Building a superpotential for a sum of two powers, one function at a time

In the continuum in three dimensions, H = −∇² + V(r) (ħ = 1, mass ½), with V(r) = r⁴ + 15√r. Bound the lowest level E with ℓ = 0 and with ℓ = 1 by factorizing H. Errors are relative to the kinetic energy.

Bounds are rounded outwards (lower ones down, upper ones up). Errors come from the printed numbers, unless stated otherwise.

For ℓ = 0 and any φ(r), let A = d/dr − 1/r + φ. On reduced radial functions H = A†A + L, where L = V + φ′ + 2φ/r − φ², so E ≥ inf L (Barta), as A†A ≥ 0. If the solution of Au = 0 has a finite norm and energy, it gives the upper bound ⟨L⟩. Maximizing inf L is a convex problem. Of 36 candidate terms, each step adds the one that does best and can be rounded and proved in interval arithmetic, with near ties going to the shorter formula. A few of the others, picked by rank, are compared with it, using unrounded and uncertified optima. The tables give each step's bounds, L at a few radii, and the time to round and prove the lower bound. Errors are measured from the middle of the node count's interval.

1. Alone, √r leaves an error of 18%. Using √(0.2 + r) instead would make it 1.5 times as large, and using r e^(−r) instead would make it 1.7 times as large. With φ = 2.3√r, L = 5.75/√r + 15√r − 5.29r + r⁴ ≥ 15.95, tightest at r ≈ 0.69. Here u = r exp(−23r^(3/2)/15).
2. Adding r removes 85% of the error. That gain would be 98% as large with r^(3/2), 4.1% with r^(1/4) and under 1% with 1/r. With φ = 1.2√r + 1.334r, L = 3/√r + 4.002 + 15√r − 1.44r − 3.2016r^(3/2) − 1.779556r² + r⁴ ≥ 16.57, tightest at r ≈ 0.34 and 0.95. Here u = r exp(−0.8r^(3/2) − 0.667r²).
3. Adding r e^(−4r²) removes 55% of the error. That gain would be 92% as large with r/(0.25 + r²), under 1% with √(1 + r) and under 1% with 1/r. With φ = 0.7√r + 1.868r + 0.43r e^(−4r²), L = 1.75/√r + 5.604 + 15√r − 0.49r − 2.6152r^(3/2) − 3.489424r² + r⁴ + 1.29e^(−4r²) − 0.602r^(3/2) e^(−4r²) − 5.04648r²e^(−4r²) − 0.1849r²e^(−8r²) ≥ 16.63, tightest at r ≈ 0.21, 0.46 and 1.2.

A validated node count gives 16.67933 < E < 16.67934, with a kinetic energy near 4.08.
step | lower | error | upper | error | L(0.1) | L(0.37) | L(0.65) | L(1) | L(2) | time
1 | 15.95 | 18% | 16.81 | 3.2% | 22.40 | 16.64 | 15.97 | 16.46 | 30.70 | 10 ms
2 | 16.57 | 2.7% | 16.6871 | 0.19% | 17.97 | 16.58 | 16.63 | 16.58 | 24.28 | 20 ms
3 | 16.63 | 1.2% | 16.6809 | 0.038% | 16.886 | 16.636 | 16.667 | 16.679 | 21.720 | 50 ms

Refitting without one term multiplies the final unrounded error by 18 (√r), 7.4 (r) and 2.2 (r e^(−4r²)). At step 3 the dual optimum (uncertified), the lowest-energy distribution that these terms can't rule out, puts probabilities 0.686 and 0.314 at r ≈ 0.454 and 1.16. Its ⟨r⟩ ≈ 0.676 and ⟨V⟩ ≈ 12.6 compare with the true 0.682 and 12.6.

For ℓ = 1, L = V + φ′ + 4φ/r − φ².

1. Alone, √r leaves an error of 17%. Using r e^(−0.5r) instead would make it 1.1 times as large, and using √(0.2 + r) instead would make it 1.2 times as large. With φ = 2.4√r, L = 10.8/√r + 15√r − 5.76r + r⁴ ≥ 21.03, tightest at r ≈ 0.98. Here u = r² exp(−1.6r^(3/2)).
2. Adding r² removes 94% of the error. That gain would be 98% as large with r^(3/2). With φ = 1.82√r + 0.69r², L = 8.19/√r + 15√r + 0.8276r − 2.5116r^(5/2) + 0.5239r⁴ ≥ 22.01, tightest at r ≈ 0.75 and 1.4. Here u = r² exp(−91r^(3/2)/75 − 0.23r³).
3. Adding r e^(−5r) removes 61% of the error. That gain would be 85% as large with r/(0.04 + r²). With φ = 1.835√r + 0.67r² − 1.8r e^(−5r), L = 8.2575/√r + 15√r + 0.652775r − 2.4589r^(5/2) + 0.5511r⁴ − 9e^(−5r) + 9r e^(−5r) + 6.606r^(3/2) e^(−5r) + 2.412r³e^(−5r) − 3.24r²e^(−10r) ≥ 22.051, tightest at r ≈ 0.53 and 1.2.

A validated node count gives 22.077561 < E < 22.077562, with a kinetic energy near 6.33.
step | lower | error | upper | error | L(0.3) | L(0.62) | L(0.93) | L(1.3) | L(2) | time
1 | 21.03 | 17% | 22.38 | 4.8% | 26.21 | 22.10 | 21.06 | 21.94 | 33.33 | 10 ms
2 | 22.01 | 1.1% | 22.0792 | 0.026% | 23.297 | 22.043 | 22.025 | 22.018 | 22.834 | 30 ms
3 | 22.051 | 0.42% | 22.07801 | 0.0071% | 22.207 | 22.055 | 22.065 | 22.056 | 23.268 | 70 ms

At step 3 the dual optimum (uncertified), the lowest-energy distribution that these terms can't rule out, puts probabilities 0.416 and 0.584 at r ≈ 0.565 and 1.22. Its ⟨r⟩ ≈ 0.948 and ⟨V⟩ ≈ 15.7 compare with the true 0.945 and 15.7.

These factorizations alone put the excitation energy between 5.370 and 5.449.